Building the Kantorovich potential of five electrons on 13 sites of a simple cubic lattice

A finite lattice model has five electrons, at most one per site. The sites are A (0,1,0), B (0,1,1), C (1,1,1), D (1,2,1), E (1,0,2), F (2,0,2), G (3,0,2), H (0,1,2), J (1,1,2), K (0,2,2), L (1,2,2), M (1,0,3), P (1,2,3). The Coulomb pair energy 120/r is rounded to w = 120, 85, 69, 60, 54, 49, 42, 40, 38, 36, 33, 32 at squared distances r² = 1, 2, 3, 4, 5, 6, 8, 9, 10, 11, 13, 14. The mean occupations are ρ = A 0.3, B 0.4, C 0.3, D 0.4, E 0.3, F 0.2, G 0.2, H 0.5, J 0.4, K 0.9, L 0.5, M 0.2, P 0.4. A plan is a mixture of configurations (lists of occupied sites) with these means, and V is the least mean repulsion of any plan. No quantum state with these occupations has less.

The pair energies are
    B   C   D  E   F   G   H   J   K   L   M   P
A 120  85  69 49  40  32  60  54  54  49  36  36
B     120  85 69  49  36 120  85  85  69  49  49
C         120 85  69  49  85 120  69  85  54  54
D             54  49  40  69  85  85 120  42  60
E                120  60  85 120  54  60 120  54
F                    120  54  85  42  54  85  49
G                         38  54  33  42  54  40
H                            120 120  85  69  69
J                                 85 120  85  85
K                                    120  49  85
L                                         54 120
M                                             60

Given any potential u on the sites, call a configuration's repulsion minus its sum of u its net energy. If c is the lowest of the 1287 net energies, averaging gives V ≥ c + Σ u_i ρ_i. Start from the potential of ρ less the one unit of charge nearest the site (its own first), rounded: u = A 203, B 306, C 314, D 290, E 256, F 209, G 157, H 343, J 360, K 322, L 350, M 212, P 253. The lowest is BGJKL, with c = 729 − 306 − 157 − 360 − 322 − 350 = −766, so V ≥ −766 + 1467.4 = 701.4.

If every lowest configuration has at most k electrons in a set S, but ρ(S) > k, raising u on S by δ gains δ(ρ(S) − k), until a fuller configuration ties. Each step scans many sets for an S with a large gain. It lists the configurations that are lowest, then one that ties with them soonest and its present net energy.
1. S = DEFHJKLMP has ρ = 3.8 but gets 3 from BGJKL. BDJKM has 4 there, at 735 − 306 − 290 − 360 − 322 − 212 = −755, so δ = 11. Now u = (203, 306, 314, 301, 267, 220, 157, 354, 371, 333, 361, 223, 264), c = −799, V ≥ 710.2.
2. S = ADEHJKLP has ρ = 3.7 but gets 3 from BDJKM, BGJKL, CFHKL. AFHKL has 4 there, at 678 − 203 − 220 − 354 − 333 − 361 = −793, so δ = 6. Now u = (209, 306, 314, 307, 273, 220, 157, 360, 377, 339, 367, 223, 270), c = −817, V ≥ 714.4.
3. S = ACGKMP has ρ = 2.3 but gets 2 from AFHKL, BDJKM, BGJKL, CFHKL. CHKLM has 3 there, at 790 − 314 − 360 − 339 − 367 − 223 = −813, so δ = 4. Now u = (213, 306, 318, 307, 273, 220, 161, 360, 377, 343, 367, 227, 274), c = −825, V ≥ 715.6.
4. S = ACDEGK has ρ = 2.4 but gets 2 from AFHKL, BDJKM, BGJKL, CFHKL, CHKLM. ADJKM has 3 there, at 644 − 213 − 307 − 377 − 343 − 227 = −823, so δ = 2. Now u = (215, 306, 320, 309, 275, 220, 163, 360, 377, 345, 367, 227, 274), c = −829, V ≥ 716.4.
5. S = ABCEHJK has ρ = 3.1 but gets 3 from ADJKM, AFHKL, BDEKP, BDJKM, BGJKL, CFHKL, CGHKL, CHKLM. AEHKL has 4 there, at 736 − 215 − 275 − 360 − 345 − 367 = −826, so δ = 3. Now u = (218, 309, 323, 309, 278, 220, 163, 363, 380, 348, 367, 227, 274), c = −838, V ≥ 716.7.
6. S = HJKP has ρ = 2.2 but gets 2 from ADJKM, AEHKL, AFHKL, BDEKP, BDJKM, BGJKL, CFHKL, CGHKL, CHKLM. ADHJP has 3 there, at 707 − 218 − 309 − 363 − 380 − 274 = −837, so δ = 1. Now u = (218, 309, 323, 309, 278, 220, 163, 364, 381, 349, 367, 227, 275), c = −840, V ≥ 716.9.

The lowest configurations can now be mixed into ρ, and such a plan attains the bound:
probability | configuration | repulsion | sum of u
0.2 | BDEKP | 85 + 69 + 85 + 49 + 54 + 85 + 60 + 54 + 54 + 85 = 680 | 1520
0.2 | CFHKL | 69 + 85 + 69 + 85 + 54 + 42 + 54 + 120 + 85 + 120 = 783 | 1623
0.1 | ADHJP | 69 + 60 + 54 + 36 + 69 + 85 + 60 + 120 + 69 + 85 = 707 | 1547
0.1 | ADJKM | 69 + 54 + 54 + 36 + 85 + 85 + 42 + 85 + 85 + 49 = 644 | 1484
0.1 | AEHKL | 49 + 60 + 54 + 49 + 85 + 54 + 60 + 120 + 85 + 120 = 736 | 1576
0.1 | BGJKL | 36 + 85 + 85 + 69 + 54 + 33 + 42 + 85 + 120 + 120 = 729 | 1569
0.1 | BGJKP | 36 + 85 + 85 + 49 + 54 + 33 + 40 + 85 + 85 + 85 = 637 | 1477
0.1 | CHKLM | 85 + 69 + 85 + 54 + 120 + 85 + 69 + 120 + 49 + 54 = 790 | 1630
Hence V = 0.2·680 + 0.2·783 + 0.1·707 + 0.1·644 + 0.1·736 + 0.1·729 + 0.1·637 + 0.1·790 = 716.9, which is 167.51 below the mean field, Σ_{i<j} w_ij ρ_i ρ_j = 884.41. Relative to that 167.51, the gap was 9.3% initially, 4.0% after step 1, 0.78% after step 3 and 0.12% after step 5.

A state with this density exceeds V by its mean net energy above c. The next configurations are ADEHP (1 above), AGHJL (1 above), BDGJK (2 above), BEGKL (2 above), ACHLM (3 above) and DGHJK (3 above). So any state with this density, quantum or classical, whose repulsion is at most 717 has at least 90% of its probability on the twelve lowest ones.